Weighted clusters for the spin-1/2 ring-exchange model on the triangle-decorated face-centred cubic lattice, J = (1, 1), K = 0.2

Spins 1/2 sit on the infinite face-centred cubic lattice with an extra site joined to both ends of every bond. Its 3D cell has seven sites (A, B1 to B6), and A(1,0,0) is A shifted by (1,0,0) cells. Each cell's 18 bonds form two symmetry classes:
class 1, J₁ = 1: A–A(1,0,0), A–A(0,1,0), A–A(0,0,1), A–A(1,−1,0), A–A(1,0,1), A–A(0,1,1) (original bonds, making a connected net)
class 2, J₂ = 1: A–B1, A–B1(0,−1,−1), A–B2, A–B2(0,−1,0), A–B3, A–B3(−1,0,−1), A–B4, A–B4(−1,1,0), A–B5, A–B5(0,0,1), A–B6, A–B6(1,0,0) (making a connected net)
H = Σ J Sᵢ·Sⱼ + K Σ R counts each bond once, with K = 0.2 and ħ = 1. Each cell has a term R on the rings A–A(0,0,1)–A(1,−1,1)–A(1,−1,0), A–A(0,1,0)–A(1,1,1)–A(1,0,1) and A–A(0,1,1)–A(1,1,1)–A(1,0,0). It is the cyclic permutation of the four spins plus its inverse. Bound the ground-state energy per site, e.

Bounds are rounded outwards (lower ones down, upper ones up). Gaps and percentages come from the printed numbers.

Let c₁, c₂ be the means of ⟨S·S⟩ over each class and r that of ⟨R⟩ over the rings. Then e = (6/7)c₁ + (12/7)c₂ + (3/35)r. One bond has S·S = −3/4, 1/4 at total spin 0, 1, with levels −0.75, 0.25. R lies between −2 and 2. Term by term, e ≥ −(18/7) × 0.75 − (3/7) × 0.4 = −2.1000.

Any state bounds e from above. These repeat a unit along the given cell vectors, perhaps with commuting or disjoint gates on top, so that interval arithmetic can evaluate them on the infinite lattice.
optimized unit | repeated by | e ≤
28 unentangled spins | (1,0,2) (1,0,0) (1,−2,0) | −0.3109
one 16-site and twelve 1-site clusters | (1,0,2) (1,0,0) (1,−2,0) | −0.3326
one 16-site and twelve 1-site clusters joined by three 4-site gates | (1,0,2) (1,0,0) (1,−2,0) | −0.3439

For Anderson's cluster bound, spread one cell's total couplings, 6 for c₁, 12 for c₂ and 0.6 for r, over the matching terms in a cluster, to make an operator W. Averaged over its symmetry copies, ⟨W⟩ = 7e in the ground state, so e ≥ λ/7 for its lowest eigenvalue λ. The weights can be tuned, and other terms added with weights that cancel over equivalent places, since neither changes that average. These are five of 38 clusters tried with tuned weights, each the best trade-off of bound and simplicity in its size range, except III, picked as a weaker contrast:
I, a class-1 square with four of its 70 neighbours: A, A(1,0,0), A(1,1,1), A(0,1,1), A(0,1,0), A(1,0,1), B1, B6(1,1,1)
II, a class-1 triangle with seven of its 55 neighbours: A, A(1,0,0), A(0,0,−1), A(0,1,0), A(1,−1,0), A(0,−1,−1), A(1,−1,−1), B5, B3(0,0,−1), B6(1,0,0)
III, a class-1 square with six of its 70 neighbours: A, A(1,0,0), A(1,1,1), A(0,1,1), A(0,1,0), A(1,0,1), B1, B1(1,0,0), B6(1,0,0), B6(1,1,1)
IV, a class-1 triangle with seven of its 55 neighbours and one further site: A, A(1,0,0), A(0,0,−1), A(0,1,0), A(1,−1,0), A(0,−1,−1), A(1,−1,−1), A(1,−2,−1), B5, B3(0,0,−1), B6(1,0,0)
V, a class-1 triangle with ten of its 55 neighbours and one further site: A, A(1,0,0), A(0,0,−1), A(0,1,0), A(1,−1,0), A(0,−1,−1), A(1,−1,−1), A(1,−2,−1), A(1,0,1), A(1,0,−1), A(−1,0,−1), B5, B3(0,0,−1), B6(1,0,0)

The table has certified lower bounds on e, with the number of free weights in brackets. The gap is from a row's best bound to the best trial state's energy, relative to 0.3653, that state's depth below the infinite-temperature energy 3/140.
cluster | sites | bonds by class | equal weights | tuned weights | added pair terms | added four-site terms | gap | seconds
I | 8 | 12+4 | −0.9215 | −0.7041 (7) | −0.6901 (10) | −0.6688 (41) | 89% | 0.5
II | 10 | 15+6 | −0.8622 | −0.6612 (3) | −0.6587 (5) | −0.6472 (27) | 83% | 0.6
III | 10 | 12+8 | −0.7950 | −0.6901 (2) | −0.6693 (3) | −0.6629 (7) | 87% | 0.9
IV | 11 | 18+6 | −0.8771 | −0.6612 (4) | −0.6587 (7) | −0.6467 (43) | 83% | 2
V | 14 | 27+6 | −0.8769 | −0.6611 (6) | −0.6568 (14) | not run | 86% | 6
On IV, tuned weights close 40% of the gap from −0.8771, added pair terms 0.47% and added four-site terms 2.3%.

Number the sites of II from 1 to 10. Each row's terms share its weight evenly.
for | terms | equal weight | mean in a ground state of that W | tuned weight
c₁ | 1–2, 1–3, 2–3 | 1.2 | 0.195 | 5.88
c₁ | 1–4, 2–4, 3–4 | 1.2 | −0.197 | 0.27
c₁ | 1–5, 1–6, 2–5, 2–7, 3–6, 3–7 | 2.4 | −0.093 | 0.35
c₁ | 5–6, 5–7, 6–7 | 1.2 | −0.248 | −0.5
c₂ | 1–8, 1–10, 2–9, 2–10, 3–8, 3–9 | 12 | −0.441 | 12
r | 3–1–5–7, 6–1–2–7, 6–3–2–5 | 0.6 | −0.363 | 0.6
Equal weights let c₁ be −0.248 on 5–6 but 0.195 on the equivalent 1–2. Tuning gives these two terms the weights −0.17 and 2.0, and both means become −0.060 in a mixture of the tuned W's lowest states. For total Sᶻ = 0, 1, 2, 3, 4, W's lowest levels are −4.6301, −4.6301, −4.6301, −4.0292, −0.5862, and no other sector goes below the least of them. With these rounded weights, interval Cholesky factorization proves W ≥ −4.6302, so e ≥ −0.6615. The table's −0.6612 comes from a separate certificate, with the weights tuned to seven decimals.

That optimum still tells apart operators that the lattice makes equivalent. Added terms equalize the set below.
added terms | mean beforehand | weight
S·S on 1–9, 2–8, 3–10 | 0.067 | 0.05
S·S on 4–8, 4–9, 4–10 | 0.070 | 0.41
S·S on 5–10, 6–8, 7–9 | 0.002 | −0.46
The six earlier weights are now 5.9, 0.67, −0.14, −0.43, 12, 0.6. With this rounding, W ≥ −4.6123, so e ≥ −0.6589, a gain of 0.0026. The table's −0.6587 comes from a separate certificate, with the weights tuned to seven decimals.

The best lower bound is the table's entry for IV with added four-site terms, whose certificate isn't printed. So −0.6467 ≤ e ≤ −0.3439, which is 0.0330 to 0.3358 below the unentangled state's −0.3109.
uncertified mean | optimum of cluster IV | best trial state | difference × coefficient in e
c₁ | −0.0382 | −0.0117 | 0.0227
c₂ | −0.3425 | −0.1859 | 0.2685
r | −0.3128 | −0.1797 | 0.0114
The last column adds up to 0.3026, which differs from cluster IV's gap of 0.3028 owing to rounding.

Retuning cluster IV, without added terms, at other values of K gives these bounds, beside its uncertified means:
K | e ≥ | c₁ | c₂ | r
−0.4 | −0.8465 | 0.11 | −0.39 | 1.58
−0.2 | −0.7223 | 0.09 | −0.40 | 1.28
0 | −0.6429 | 0.00 | −0.38 | 0.39
0.4 | −0.7371 | −0.08 | −0.28 | −1.09
0.6 | −0.8424 | −0.10 | −0.24 | −1.36
1 | −1.1023 | −0.10 | −0.18 | −1.64
Used as a trial state at another K, the original ground state has energy e + ((3/7)r)(K − 0.2), which can't be below that row's bound. Since e ≤ −0.3439, K = −0.4 gives r ≤ (−0.8465 + 0.3439)/(−9/35) ≤ 1.955.